Freezing one spin at a time: a lower bound for a C₁₂H₁₀ dianion with two squares in the Hubbard model

The neutral parent is C₁₂H₁₀, with the SMILES C=CC(=C)C=CC1=C2C=CC2=C1. Its 12 carbons, numbered in that order, have one π orbital each, and the 13 bonds are 1–2–3–4, 5–6–…–12, 3–5, 7–12 and 8–11. The Hamiltonian is H = −t Σ hᵢⱼ + U Σ nᵢ↑nᵢ↓, where hᵢⱼ = Σσ (c†ᵢσ cⱼσ + h.c.) hops along a bond. Here t = 1 and U = 6, so energies are in units of t.

We bound E₀, the lowest energy of this finite lattice model with 14 π electrons, from below using only 12×12 matrices.

Bounds are rounded outwards (lower ones down, upper ones up), unless marked “about”. Gaps and percentages come from the printed numbers.

The Hückel levels are ±2.493, ±1.947, ±1.355, ±0.851, ±0.586 and ±0.305, so 14 free electrons close a shell below a gap of 0.281. Minimizing the one-body part and the interaction separately gives about −2.46. From above, the best determinant found, which breaks spin symmetry with |n↑ − n↓| up to 0.92, gives 6.045 and a Lanczos vector of spin 0 over 627,264 determinants gives E₀ ≤ 4.315, a correlation energy of 1.730.

Every multiplet has a state with seven electrons of each spin. Write H = H↑ + H↓, where H↑ has the up spins' one-body terms and half of the interaction. The down electrons don't move in H↑ (a Falicov–Kimball model), so its minimum is found by freezing them on seven atoms, raising those by 3, and filling the lowest seven levels. H↓ has the same minimum. There are 792 patterns, and all were bounded in interval arithmetic in 0.06 s. These are the lowest eight and the highest two. A bond is cut if just one of its ends holds a frozen electron.

frozen on | equivalent patterns | bonds cut | moving electrons there | energy ≥
{3, 6, 7, 8, 9, 10, 11} | 1 | 6 | 2.31 | 1.3955
{2, 3, 5, 6, 7, 9, 11} | 1 | 9 | 2.38 | 1.4066
{2, 3, 5, 7, 8, 11, 12} | 1 | 6 | 2.31 | 1.4195
{3, 6, 7, 8, 10, 11, 12} | 1 | 6 | 2.32 | 1.4231
{2, 3, 5, 7, 8, 9, 11} | 1 | 8 | 2.34 | 1.4250
{2, 3, 5, 7, 9, 10, 11} | 1 | 9 | 2.38 | 1.4411
{2, 3, 5, 7, 9, 11, 12} | 1 | 9 | 2.39 | 1.4537
{3, 6, 7, 8, 9, 10, 12} | 1 | 7 | 2.34 | 1.4580
{1, 2, 3, 4, 5, 9, 10} | 1 | 3 | 2.31 | 2.4741
{1, 2, 4, 5, 6, 9, 10} | 1 | 6 | 2.49 | 2.4827

With {3, 6, 7, 8, 9, 10, 11} frozen, the filled levels are −1.231, −0.745, −0.593, −0.125, 0.881, 1.149 and 2.059, and the next is 3.070. Before rounding, the filled levels add up to the table's first energy, so E₀ ≥ 2×1.3955 = 2.7910. That closes 78% of the distance from −2.46 to the upper bound and leaves 88% of the correlation energy.

Nothing yet makes the frozen and the moving electrons share one density, as the two spins do at Sᶻ = 0 in any multiplet. Adding Σ wᵢ(nᵢ↑ − nᵢ↓) to H↑ and subtracting it from H↓ leaves H unchanged, and keeps the halves mirror images. A moving electron now pays wᵢ and a frozen one −wᵢ. The table gives densities per spin and atom for the pattern above, each rounded on its own, and tuned values of w, with w₁ = 0.

atom | frozen | moving | trial state | w
1 | 0 | 1.00 | 0.53 | 0
2 | 0 | 0.93 | 0.54 | −0.09
3 | 1 | 0.18 | 0.60 | −0.17
4 | 0 | 0.94 | 0.56 | 0.04
5 | 0 | 0.90 | 0.60 | −0.07
6 | 1 | 0.31 | 0.59 | −0.09
7 | 1 | 0.50 | 0.60 | −0.14
8 | 1 | 0.38 | 0.65 | −0.07
9 | 1 | 0.29 | 0.57 | −0.05
10 | 1 | 0.36 | 0.60 | −0.05
11 | 1 | 0.28 | 0.59 | −0.08
12 | 0 | 0.92 | 0.57 | −0.04

lowest patterns now | bonds cut | filled levels' sum ≥ | Σw over the pattern | energy ≥
{2, 3, 4, 5, 6, 7, 11} | 6 | 1.0683 | −0.6 | 1.6683
{2, 5, 7, 9, 10, 11, 12} | 8 | 1.1534 | −0.52 | 1.6734
{1, 2, 3, 7, 8, 11, 12} | 5 | 1.0839 | −0.59 | 1.6739
{2, 3, 4, 5, 10, 11, 12} | 5 | 1.2148 | −0.46 | 1.6748
{1, 2, 4, 5, 6, 7, 11} | 8 | 1.2452 | −0.43 | 1.6752
{2, 3, 4, 6, 10, 11, 12} | 7 | 1.1958 | −0.48 | 1.6758

So E₀ ≥ 2×1.6683 = 3.3366, and the gap shrinks by 36%, to 57% of the correlation energy. For other U and electron numbers N the same steps give:

U | N | a lowest pattern at w = 0 | bonds cut | E₀ ≥ | with tuned w | E₀ ≤ (determinant)
−4 | 14 | {1, 3, 4, 6, 8, 10, 12} | 12 | −35.682 | −35.490 | −33.420
0.5 | 14 | {1, 2, 3, 6, 7, 9, 12} | 7 | −12.646 | −12.490 | −12.394
2 | 14 | {1, 2, 3, 6, 7, 9, 12} | 7 | −7.684 | −7.397 | −6.282
4 | 14 | {2, 3, 5, 6, 7, 9, 11} | 9 | −2.131 | −1.679 | 0.623
8 | 14 | {3, 6, 7, 8, 9, 10, 11} | 6 | 7.293 | 7.912 | 10.812
16 | 14 | {3, 5, 6, 7, 8, 11, 12} | 4 | 24.044 | 24.734 | 27.475
6 | 12 | {2, 4, 5, 7, 9, 11} | 13 | −6.508 | −6.508 | −4.107
6 | 16 | {2, 3, 5, 6, 7, 8, 10, 11} | 6 | 13.169 | 13.695 | 16.609